From DQ towards DQG, one inequality at a time: silylborane (H₃SiBH₂), (6e, 7o)

The model geometry is Cs, with these bond lengths in Å: B–Si 2.02; B–H1, B–H2 1.20; Si–H3 1.50; Si–H4, Si–H5 1.49. Angles: H3–Si–B 106°, H4–Si–B 114°, H1–B–Si 121°. Dihedrals: H3–Si–B–H1 −89°, H4–Si–B–H1 29°, H5–Si–B–H1 153°. H is the Coulomb Hamiltonian of 6 electrons in the 7 natural orbitals of a ¹A′ CASSCF/cc-pVDZ solution, with 9 inner orbitals (7 a′, 2 a″) kept full. This finite model is defined by its integrals in double precision, and its lower bounds say nothing about the continuum.

Orbitals (Cs labels; main atomic weights):
1 (a′): σ(B–H); H1/H2 1s 51%, B 2s 32%
2 (a″): σ(B–H); B 2p 51%, H1/H2 1s 48%
3 (a′): σ(B–Si); B 2p 36%, Si 3p 35%
4 (a′): σ*(B–Si, B–H); B 2s 39%, H1/H2 1s 35%
5 (a′): σ*(B–H, Si–H); B 2p 47%, H1/H2 1s 8%, non-valence 26%
6 (a″): σ*(B–H); H1/H2 1s 50%, B 2p 43%
7 (a′): σ*(B–Si); B 2p 35%, Si 3p 25%, non-valence 15%

The determinant Φ with occupations |2220000⟩ lies at −316.4799 hartree. E is H's lowest singlet eigenvalue, in millihartree (mEh) from there, and −E will be called the correlation energy. Starting from the DQ lower bound, how much does each short violated inequality of type G buy?

Energy bounds are rounded outwards (lower ones down, upper ones up). The gaps and percentages that follow come from the printed numbers.

⟨H⟩ is linear in the one- and two-electron density matrices (the moments), so its minimum under conditions that every state obeys is a lower bound, here certified in interval arithmetic. The minimizing moments are called the optimum. With annihilators a, occupations n = a†a and their total N, ⟨B†B⟩ ≥ 0 for any linear combination B of monomials aa (D), a†a† (Q) or a†a (G). The moments are spin-invariant, and obey the sum rules ⟨X(N − 6)⟩ = ⟨XS_z⟩ = 0 for X = 1 or a†a.

Full CI (260 ¹A′ functions) gives a state Ψ with the leading weights |2220000⟩ 0.965, |2200200⟩ 0.0059, |1121010⟩ 0.0058, |2200002⟩ 0.0053, |2020020⟩ 0.0034, |2201100⟩ 0.0022 and occupations 1.984, 1.980, 1.966, 0.019, 0.018, 0.018, 0.015. Ψ proves E ≤ −50.38 and is numerically exact, so a lower bound's gap to that is its own slack. DQ gives E ≥ −147.7, a gap of 193% of the correlation energy, and DQG gives E ≥ −55.89 (11%, in 0.3 s). Each step below finds a few monomials that expose a violation in the last optimum, imposes the condition on all their combinations (a small block of its matrix), and minimizes again. Progress is given as a share of the way from DQ to DQG. Moments are uncertified, and those of the DQ optimum include the occupations 1.943, 1.943, 1.931, 0.052, 0.025, 0.055, 0.052.

Step 1. The optimum violates G on orbitals 2 [σ(B–H)], 3 [σ(B–Si)], 6 [σ*(B–H)] and 7 [σ*(B–Si)]. Take B₁ = a†₆↓a₂↓, B₂ = a†₂↑a₆↑ and B₃ = a†₃↓a₇↓.
rounded mean of | Ψ | DQ
B₁†B₁ = n₂↓(1−n₆↓) = n₂↓ − n₂↓n₆↓ | 0.987 | 0.972
B₂†B₂ = (1−n₂↑)n₆↑ = n₆↑ − n₂↑n₆↑ | 0.007 | 0.027
B₃†B₃ = (1−n₃↓)n₇↓ = n₇↓ − n₃↓n₇↓ | 0.007 | 0.026
B₁†B₂ = a†₂↓a₆↓a†₂↑a₆↑ = a†₂↑a†₂↓a₆↓a₆↑ | −0.059 | −0.162
B₁†B₃ = a†₂↓a₆↓a†₃↓a₇↓ = a†₂↓a†₃↓a₇↓a₆↓ | 0.013 | 0.151
B₂†B₃ = a†₆↑a₂↑a†₃↓a₇↓ = −a†₃↓a†₆↑a₇↓a₂↑ | −0.002 | 0.000
For B = B₁ + 3B₂ − 3B₃, the last column gives ⟨B†B⟩ = 0.972 + 9×0.027 + 9×0.026 − 6×0.162 − 6×0.151 − 18×0.000 = −0.429, against 0.717 in Ψ. Then E ≥ −144.2, up by 3.5, and 3.8% of the way.

Step 2. The optimum violates G on orbitals 4 [σ*(B–Si, B–H)] and 6 [σ*(B–H)]. Take B₁ = a†₆↑a₄↓ and B₂ = a†₄↑a₆↓.
rounded mean of | Ψ | after step 1
B₁†B₁ = n₄↓(1−n₆↑) = n₄↓ − n₄↓n₆↑ | 0.006 | −0.001
B₂†B₂ = (1−n₄↑)n₆↓ = n₆↓ − n₄↑n₆↓ | 0.006 | −0.003
B₁†B₂ = a†₄↓a₆↑a†₄↑a₆↓ = −a†₄↑a†₄↓a₆↓a₆↑ | −0.004 | −0.012
The last column's −0.003 for B₂ is already impossible, and the cross term makes it worse. For B = B₁ + B₂, ⟨B†B⟩ = −0.001 − 0.003 − 2×0.012 = −0.028, against 0.004 in Ψ. Then E ≥ −143.0, up by 1.2, and 5.1% of the way.

Step 3. The optimum violates G on orbitals 1, 2 [σ(B–H)], 3 [σ(B–Si)], 4 [σ*(B–Si, B–H)], 6 [σ*(B–H)] and 7 [σ*(B–Si)]. Take B₁ = a†₇↑a₃↑, B₂ = a†₁↑a₄↑ and B₃ = a†₂↓a₆↓.
rounded mean of | Ψ | after step 2
B₁†B₁ = n₃↑(1−n₇↑) = n₃↑ − n₃↑n₇↑ | 0.982 | 0.966
B₂†B₂ = (1−n₁↑)n₄↑ = n₄↑ − n₁↑n₄↑ | 0.004 | 0.027
B₃†B₃ = (1−n₂↓)n₆↓ = n₆↓ − n₂↓n₆↓ | 0.007 | 0.026
B₁†B₂ = a†₃↑a₇↑a†₁↑a₄↑ = a†₁↑a†₃↑a₇↑a₄↑ | −0.012 | −0.167
B₁†B₃ = a†₃↑a₇↑a†₂↓a₆↓ = a†₂↓a†₃↑a₇↑a₆↓ | 0.023 | 0.143
B₂†B₃ = a†₄↑a₁↑a†₂↓a₆↓ = −a†₂↓a†₄↑a₆↓a₁↑ | −0.001 | 0.004
For B = B₁ + 3B₂ − 3B₃, the last column gives ⟨B†B⟩ = 0.966 + 9×0.027 + 9×0.026 − 6×0.167 − 6×0.143 − 18×0.004 = −0.489, against 0.889 in Ψ. Then E ≥ −139.0, up by 4.0, and 9.5% of the way.

Step 4. The optimum violates G on orbital 3 [σ(B–Si)]. For B = a†₃↑a₃↓, B†B = (1−n₃↑)n₃↓ = n₃↓ − n₃↑n₃↓ has the mean 0.002 in Ψ, but −0.008 in that optimum. Then E ≥ −138.5, up by 0.5, and 10% of the way.

Step 5. The optimum violates G on orbitals 1 [σ(B–H)] and 3 [σ(B–Si)]. Take B₁ = a†₁↑a₃↓ and B₂ = a†₃↑a₃↓.
rounded mean of | Ψ | after step 4
B₁†B₁ = (1−n₁↑)n₃↓ = n₃↓ − n₁↑n₃↓ | 0.008 | 0.000
B₂†B₂ = (1−n₃↑)n₃↓ = n₃↓ − n₃↑n₃↓ | 0.002 | 0.000
B₁†B₂ = −n₃↓a†₃↑a₁↑ | 0.001 | 0.008
In the last column B₁ has a mean square of about zero, which by Cauchy–Schwarz leaves no room for such a cross term. For B = B₁ − B₂, ⟨B†B⟩ = 0.000 + 0.000 − 2×0.008 = −0.016, against 0.008 in Ψ. Then E ≥ −137.6, up by 0.9, and 11% of the way.

Step 6. The optimum violates G on orbitals 1, 2 [σ(B–H)], 3 [σ(B–Si)], 4 [σ*(B–Si, B–H)], 6 [σ*(B–H)] and 7 [σ*(B–Si)]. Take B₁ = a†₆↓a₂↓, B₂ = a†₁↑a₄↑ and B₃ = a†₃↑a₇↑.
rounded mean of | Ψ | after step 5
B₁†B₁ = n₂↓(1−n₆↓) = n₂↓ − n₂↓n₆↓ | 0.987 | 0.971
B₂†B₂ = (1−n₁↑)n₄↑ = n₄↑ − n₁↑n₄↑ | 0.004 | 0.028
B₃†B₃ = (1−n₃↑)n₇↑ = n₇↑ − n₃↑n₇↑ | 0.007 | 0.021
B₁†B₂ = a†₂↓a₆↓a†₁↑a₄↑ = a†₁↑a†₂↓a₆↓a₄↑ | 0.041 | 0.143
B₁†B₃ = a†₂↓a₆↓a†₃↑a₇↑ = a†₂↓a†₃↑a₇↑a₆↓ | 0.023 | 0.113
B₂†B₃ = a†₄↑a₁↑a†₃↑a₇↑ = −a†₃↑a†₄↑a₇↑a₁↑ | 0.003 | −0.003
For B = B₁ − 3B₂ − 3B₃, the last column gives ⟨B†B⟩ = 0.971 + 9×0.028 + 9×0.021 − 6×0.143 − 6×0.113 − 18×0.003 = −0.178, against 0.756 in Ψ. Then E ≥ −136.0, up by 1.6, and 13% of the way.

Step 7. The optimum violates G on orbitals 1, 2 [σ(B–H)], 3 [σ(B–Si)], 4 [σ*(B–Si, B–H)], 6 [σ*(B–H)] and 7 [σ*(B–Si)]. Take B₁ = a†₄↑a₃↑, B₂ = a†₂↑a₆↑ and B₃ = a†₁↑a₇↑.
rounded mean of | Ψ | after step 6
B₁†B₁ = n₃↑(1−n₄↑) = n₃↑ − n₃↑n₄↑ | 0.976 | 0.964
B₂†B₂ = (1−n₂↑)n₆↑ = n₆↑ − n₂↑n₆↑ | 0.007 | 0.026
B₃†B₃ = (1−n₁↑)n₇↑ = n₇↑ − n₁↑n₇↑ | 0.001 | 0.019
B₁†B₂ = a†₃↑a₄↑a†₂↑a₆↑ = −a†₂↑a†₃↑a₆↑a₄↑ | −0.007 | −0.115
B₁†B₃ = a†₃↑a₄↑a†₁↑a₇↑ = −a†₁↑a†₃↑a₇↑a₄↑ | 0.012 | 0.137
B₂†B₃ = a†₆↑a₂↑a†₁↑a₇↑ = −a†₁↑a†₆↑a₇↑a₂↑ | −0.001 | −0.002
For B = B₁ + 3B₂ − 4B₃, the last column gives ⟨B†B⟩ = 0.964 + 9×0.026 + 16×0.019 − 6×0.115 − 8×0.137 + 24×0.002 = −0.236, against 0.941 in Ψ. Then E ≥ −135.2, up by 0.8, and 14% of the way.

Step 8. The optimum violates G on orbitals 1, 2 [σ(B–H)], 5 [σ*(B–H, Si–H)] and 6 [σ*(B–H)]. Take B₁ = a†₆↓a₂↓, B₂ = a†₂↑a₆↑ and B₃ = a†₁↑a₅↑.
rounded mean of | Ψ | after step 7
B₁†B₁ = n₂↓(1−n₆↓) = n₂↓ − n₂↓n₆↓ | 0.987 | 0.972
B₂†B₂ = (1−n₂↑)n₆↑ = n₆↑ − n₂↑n₆↑ | 0.007 | 0.025
B₃†B₃ = (1−n₁↑)n₅↑ = n₅↑ − n₁↑n₅↑ | 0.001 | 0.013
B₁†B₂ = a†₂↓a₆↓a†₂↑a₆↑ = a†₂↑a†₂↓a₆↓a₆↑ | −0.059 | −0.131
B₁†B₃ = a†₂↓a₆↓a†₁↑a₅↑ = a†₁↑a†₂↓a₆↓a₅↑ | −0.018 | −0.074
B₂†B₃ = a†₆↑a₂↑a†₁↑a₅↑ = −a†₁↑a†₆↑a₅↑a₂↑ | 0.002 | −0.005
For B = B₁ + 4B₂ + 4B₃, the last column gives ⟨B†B⟩ = 0.972 + 16×0.025 + 16×0.013 − 8×0.131 − 8×0.074 − 32×0.005 = −0.220, against 0.563 in Ψ. Then E ≥ −134.7, up by 0.5, and 14% of the way.

Step 9. The optimum violates G on orbitals 1 [σ(B–H)] and 3 [σ(B–Si)]. Take B₁ = a†₃↑a₁↓ and B₂ = a†₁↑a₁↓.
rounded mean of | Ψ | after step 8
B₁†B₁ = n₁↓(1−n₃↑) = n₁↓ − n₁↓n₃↑ | 0.0164 | 0.0063
B₂†B₂ = (1−n₁↑)n₁↓ = n₁↓ − n₁↑n₁↓ | 0.0042 | 0.0003
B₁†B₂ = −n₁↓a†₁↑a₃↑ | −0.0005 | 0.0071
In the last column the cross term's size exceeds the Cauchy–Schwarz limit √(0.0063×0.0003) = 0.0014. For B = B₁ − B₂, ⟨B†B⟩ = 0.0063 + 0.0003 − 2×0.0071 = −0.0076, against 0.0216 in Ψ. Then E ≥ −134.4, up by 0.3, and 14% of the way.

Step 10. The optimum violates G on orbitals 1, 2 [σ(B–H)]. Take B₁ = a†₁↑a₂↑ and B₂ = a†₂↓a₁↓.
rounded mean of | Ψ | after step 9
B₁†B₁ = (1−n₁↑)n₂↑ = n₂↑ − n₁↑n₂↑ | 0.0079 | 0.0032
B₂†B₂ = n₁↓(1−n₂↓) = n₁↓ − n₁↓n₂↓ | 0.0100 | 0.0018
B₁†B₂ = a†₂↑a₁↑a†₂↓a₁↓ = a†₂↑a†₂↓a₁↓a₁↑ | 0.0040 | 0.0062
In the last column the cross term's size exceeds the Cauchy–Schwarz limit √(0.0032×0.0018) = 0.0024. For B = B₁ − B₂, ⟨B†B⟩ = 0.0032 + 0.0018 − 2×0.0062 = −0.0074, against 0.0099 in Ψ. Then E ≥ −134.4, with no visible gain.

Some later steps, taken in the same way:
step | type | the block's lowest eigenvalue | E ≥ | of the way | gap over −E
15 | G | −0.0036 | −131.6 | 18% | 161%
20 | G | −0.0071 | −130.2 | 19% | 158%
30 | G | −0.0014 | −129.0 | 20% | 156%
40 | G | −0.00045 | −128.9 | 20% | 156%

At step 10, withdrawing the block of step 1, 2, 3, 4, 5, 6, 7, 8, 9 or 10 would cost 2.2, 0.3, 2.1, under 0.1, 2.0, 2.4, 0.9, 0.6, 0.3 or under 0.1 mEh. After step 40, the whole matrix still has an eigenvalue of −0.37 in G.